A one-dimensional cluster A₂BC with contact forces

The real line holds two bosons A of mass 1, one particle B of mass 3 and a fixed centre C. H = Σpᵢ²/2mᵢ + Σgᵢⱼδ(xᵢ − xⱼ) over six pairs (ħ = 1), where g(AA) = 1, g(AB) = 0, g(AC) = −1 and g(BC) = −1. Is A₂BC stable, and where is the bottom E of its spectrum?

Decimal bounds, including those on the margin of stability, are rounded outwards (lower ones down, upper ones up). Percentages come from the printed bounds.

A pair of reduced mass μ has the cusp exp(−κ|x|), with κ = −μg: κ(AA) = −1 × 1/2 = −1/2, κ(AB) = 0 × 3/4 = 0, κ(AC) = 1 × 1 = 1 and κ(BC) = 1 × 3 = 3. So AC is bound at −½ × 1 × 1 = −1/2 and BC is bound at −½ × 3 × 1 = −3/2.

Share each particle's kinetic energy equally among its attractive pairs (one for A, one for B), which then have reduced masses μ(AC) = 1 and μ(BC) = 3. Dropping the AA repulsion leaves E ≥ −Σμg²/2 = −5/2 = −2.5000.

Barta: E is at least the least Hψ/ψ of any positive ψ. The product ψ of the six cusps cancels every δ, and decays in each gap at the rate a = Σκ of the pairs spanning it. With vᵢ = −∂ᵢ ln ψ/mᵢ, the six orderings up to reflection have
ordering | a | v | Hψ/ψ = −Σ½mv² | probability
AABC | 1/2, 2, 5 | −1/2, −3/2, −1, 0 | −1/8 − 9/8 − 3/2 = −11/4 | 1/10
AACB | 1/2, 2, 3 | −1/2, −3/2, 0, 1 | −1/8 − 9/8 − 3/2 = −11/4 | 1/6
ABAC | 1/2, 7/2, 5 | −1/2, −1, −3/2, 0 | −1/8 − 3/2 − 9/8 = −11/4 | 2/35
ABCA | 1/2, 7/2, 1/2 | −1/2, −1, 0, 1/2 | −1/8 − 3/2 − 1/8 = −7/4 | 4/7
ACAB | 1/2, 7/2, 3 | −1/2, 0, 1/2, 1 | −1/8 − 1/8 − 3/2 = −7/4 | 2/21
BAAC | 3, 7/2, 5 | −1, −1/2, −3/2, 0 | −3/2 − 1/8 − 9/8 = −11/4 | 1/105
The least value, in AABC, AACB, ABAC and BAAC, proves E ≥ −11/4 = −2.7500. The probabilities go as 1/Πa, and averaging gives E ≤ −25/12 ≤ −2.0833.

The v need not be a gradient. Squaring ∂ᵢ + mᵢvᵢ proves E ≥ −max Σ½mv² whenever the separation speeds of two neighbours, before and after their exchange, add up to at least −2g: −2 for AA, 0 for AB, 2 for AC and 2 for BC. The centre C keeps v = 0. The optimum rounds to this, with v reversed and negated in mirror images.
ordering | v | Σ½mv²
AABC | −0.14, −1.14, −1, 0 | 2.1596
AACB | −0.17, −1.17, 0, 1 | 2.1989
ABAC | −0.48, −0.98, −1.12, 0 | 2.183
ABCA | −0.78, −1, 0, 0.88 | 2.1914
ACAB | −0.62, 0, 0.83, 1.05 | 2.1904
BAAC | −0.88, −0.38, −1.38, 0 | 2.186
In ABCA, for instance, AB has −0.22 + 0.22 = 0 with BACA, BC has 1 + 1 = 2 with ACBA and CA has 0.88 + 1.12 = 2 with ABAC. Hence E ≥ −2.1989.

For an upper bound, let the rate in a gap depend freely on the two groups that it separates: a = 0.64 for A–ABC, 3 for B–A₂C, 4.8 for C–A₂B, 1.8 for A₂–BC and 3.7 for AB–AC.
ordering | probability | v | Σ½mv² | contacts Σga
AABC | 0.1313 | −0.64, −1.16, −1, 0 | 2.378 | 0.64 − 4.8 = −4.16
AACB | 0.2100 | −0.64, −1.16, 0, 1 | 2.378 | 0.64 − 1.8 − 3 = −4.16
ABAC | 0.0639 | −0.64, −1.02, −1.1, 0 | 2.370 | −4.8
ABCA | 0.4790 | −0.64, −1.02, 0, 0.64 | 1.970 | −3.7 − 0.64 = −4.34
ACAB | 0.1022 | −0.64, 0, 0.7, 1 | 1.950 | −0.64 − 3.7 = −4.34
BAAC | 0.0136 | −1, −0.7, −1.1, 0 | 2.350 | 3.7 − 4.8 = −1.1
The unrounded entries give E ≤ −2.1258, and sums of 3, 8 and 24 such functions, with identical particles told apart and then symmetrized, give −2.1308, −2.1426 and −2.1461 (1.3 s).

Against E ≤ −2.1461, relative gaps are 16% for shared kinetic energy, 28% for Barta and 1.9% for the unrounded v, whose bound is −2.1867 (20 ms). Dropping the AA repulsion lowers that to −2.500. Uncertified, the optimum's multipliers (and the trial state) give probability 0.368 (0.444) to ABCA, 0.270 (0.228) to AACB and 0.187 (0.147) to AABC, the trial state's three likeliest orderings, while ⟨δ⟩ is 0.11 (0.22) for AA, 0.56 (0.58) for AB, 0.74 (0.76) for AC and 3.00 (3.00) for BC.

The same bound on the fragments gives thresholds of −2 for A + ABC, −3/2 for A₂ + BC, at least −0.6945 for B + A₂C, −1/2 for AB + AC and 0 for C + A₂B. So A₂BC is stable, by at least 0.1461 and at most 0.1867, against A + ABC.